Moment hierarchy for a Kitaev–Heisenberg–Γ-type model on the honeycomb lattice, K = −1, J = −0.1, Γ = 0.2

Spins 1/2 with Pauli matrices σ = (X, Y, Z) sit on the infinite honeycomb lattice. Its 2D cell has six sites (A1 to A6), and A4(0,−1) is A4 shifted by (0,−1) cells. Each cell's nine bonds are equivalent, with K = −1: x-bonds A1–A2, A3–A4, A5–A6; y-bonds A1–A4(0,−1), A2–A5(1,−1), A3–A6(1,0); z-bonds A1–A6, A2–A3, A4–A5.
H = Σ K σᵞᵢσᵞⱼ + J Σ σᵢ·σⱼ + Γ Σ (σᵅᵢσᵝⱼ + σᵝᵢσᵅⱼ) counts each bond once, with J = −0.1 and Γ = 0.2. Here γ is the bond's own axis, and α and β are the other two. Bound the ground-state energy per site, e.

Bounds and proved ranges are rounded outwards (lower ends down, upper ends up). Gaps and percentages come from the printed numbers.

Let k be the mean of ⟨σᵞσᵞ⟩ over the bonds, c that of ⟨σ·σ⟩ over the bonds and g that of ⟨σᵅσᵝ + σᵝσᵅ⟩ over the bonds. Then e = −1.5 k − 0.15 c + 0.3 g. A symmetry that permutes the bonds' axes permutes X, Y and Z with them, by a rotation that includes time reversal if the permutation is odd. One bond is diagonal in Bell states, with levels 1.3, 0.9, −1.5, −0.7. Term by term, e ≥ −(3/2) × 1.5 = −2.2500.

Any state bounds e from above. These repeat a unit along the given cell vectors, perhaps with commuting or disjoint gates on top, so that interval arithmetic can evaluate them on the infinite lattice.
optimized unit | repeated by | e ≤
twelve unentangled spins | (1,0) (1,−2) | −0.7539
six spins with 9 commuting gates exp(−iθSᶻSᶻ), one a bond, in local axes | (1,0) (0,1) | −0.9541
one 16-site and one 8-site cluster | (2,0) (0,2) | −1.0247
one 16-site and one 8-site cluster joined by three 4-site and three 3-site gates | (2,0) (0,2) | −1.0875

The matrix ⟨P†Q⟩ over any list of operators is positive semidefinite in every state. A ground state averaged over symmetries keeps its energy, so entries can be equated under translations and 36 point operations, and many vanish or coincide by spin symmetries and time reversal. Optimizing over the remaining entries, or moments, is a semidefinite program, whose dual certificate is verified in interval arithmetic. The list is centred on A1, with 1 included, and reach is the sum of an operator's sites' distances from the centre, in bonds. For example, with A1, A2, A4(0,−1), A6 as sites 0 to 3, the matrix's real part includes
P \ Q | X₀ | X₁ | X₂ | iZ₀Y₃ | iZ₀Z₁
X₀ | 1 | k | ⟨X₀X₂⟩ | ⟨X₀X₂⟩ | (1/2)g
X₁ | k | 1 | ⟨X₁X₂⟩ | 0 | (1/2)g
X₂ | ⟨X₀X₂⟩ | ⟨X₁X₂⟩ | 1 | 0 | 0
iZ₀Y₃ | ⟨X₀X₂⟩ | 0 | 0 | 1 | ⟨Z₁Y₃⟩
iZ₀Z₁ | (1/2)g | (1/2)g | 0 | ⟨Z₁Y₃⟩ | 1

rung | operators added (how many) | moments | e ≥ | relative gap to −1.0875 | uncertified k, c, g | seconds
1 | X, Y, Z to reach 1 (12); H's own bond strings to reach 1 (15) | 10 | −1.3000 | 20% | 0.58, 0.59, −1.15 | <0.1
2 | X, Y, Z to reach 3 (57); H's own bond strings to reach 3 (45) | 143 | −1.2915 | 19% | 0.58, 0.60, −1.12 | <0.1
3 | other Pauli strings on bonds to reach 1 (12) | 183 | −1.2143 | 12% | 0.55, 0.58, −1.01 | <0.1
4 | products of spins two steps apart to reach 2 (81) | 513 | −1.1962 | 10% | 0.54, 0.56, −1.00 | 0.5
5 | three-spin products to reach 2 (81) | 710 | −1.1949 | 9.9% | 0.54, 0.57, −1.00 | 1
6 | X, Y, Z to reach 4 (93); other Pauli strings on bonds to reach 3 (36); three-spin products to reach 3 (243) | 1865 | −1.1705 | 7.6% | 0.53, 0.56, −0.97 | 9
Three-spin products live on connected triples.

Starting from rung 5's −1.1949, each group of operators is either dropped or extended by one shell, and the extensions' gains were used to choose rung 6:
operators | e ≥ if dropped | next reach (how many) | moments | e ≥ if extended
X, Y, Z | −1.2303 | 4 (93) | 1241 | −1.1887
H's own bond strings | −1.1991 | 5 (105) | 1259 | −1.1898
other Pauli strings on bonds | −1.2214 | 3 (36) | 848 | −1.1879
products of spins two steps apart | −1.2143 | 4 (243) | 2448 | −1.1889
three-spin products | −1.1962 | 3 (243) | 1214 | −1.1740
Dropping X, Y, Z costs most, 0.0354 or 33% of that rung's gap. Of the extensions that were run, that of three-spin products gains most, 0.0209 or 19% of that rung's gap.

Rung 6 raises the −2.2500 found by hand to −1.1705, with a separate certificate that isn't printed. So −1.1705 ≤ e ≤ −1.0875, which is 0.3336 to 0.4166 below the unentangled state's −0.7539. Diagonalizing 12 sites with periods (1,0) (1,−2) gives an uncertified −1.1106. Minimizing and maximizing a mean under rung 5 and e ≤ −1.0875 bounds it too.
symmetry-averaged mean | rung 6, uncertified | best trial state | proved range
k | 0.529 | 0.490 | 0.462 to 0.571
c | 0.562 | 0.513 | 0.334 to 0.840
g | −0.973 | −0.920 | −1.060 to −0.464

At other values of Γ, rung 5 and a state with commuting gates, its repeating unit and angles chosen afresh for each row, give these bounds, beside the rung's uncertified means:
Γ | e ≥ | e ≤ | relative gap | k | c | g
−0.4 | −1.5032 | −1.3631 | 10% | 0.53 | 0.61 | 1.02
−0.2 | −1.2003 | −1.0869 | 10% | 0.54 | 0.64 | 0.99
0 | −0.9587 | −0.8397 | 14% | 0.57 | 0.66 | 0.00
0.4 | −1.4985 | −1.3207 | 13% | 0.53 | 0.55 | −1.02
0.6 | −1.8072 | −1.5945 | 13% | 0.53 | 0.54 | −1.03
1 | −2.4310 | −2.1462 | 13% | 0.52 | 0.53 | −1.04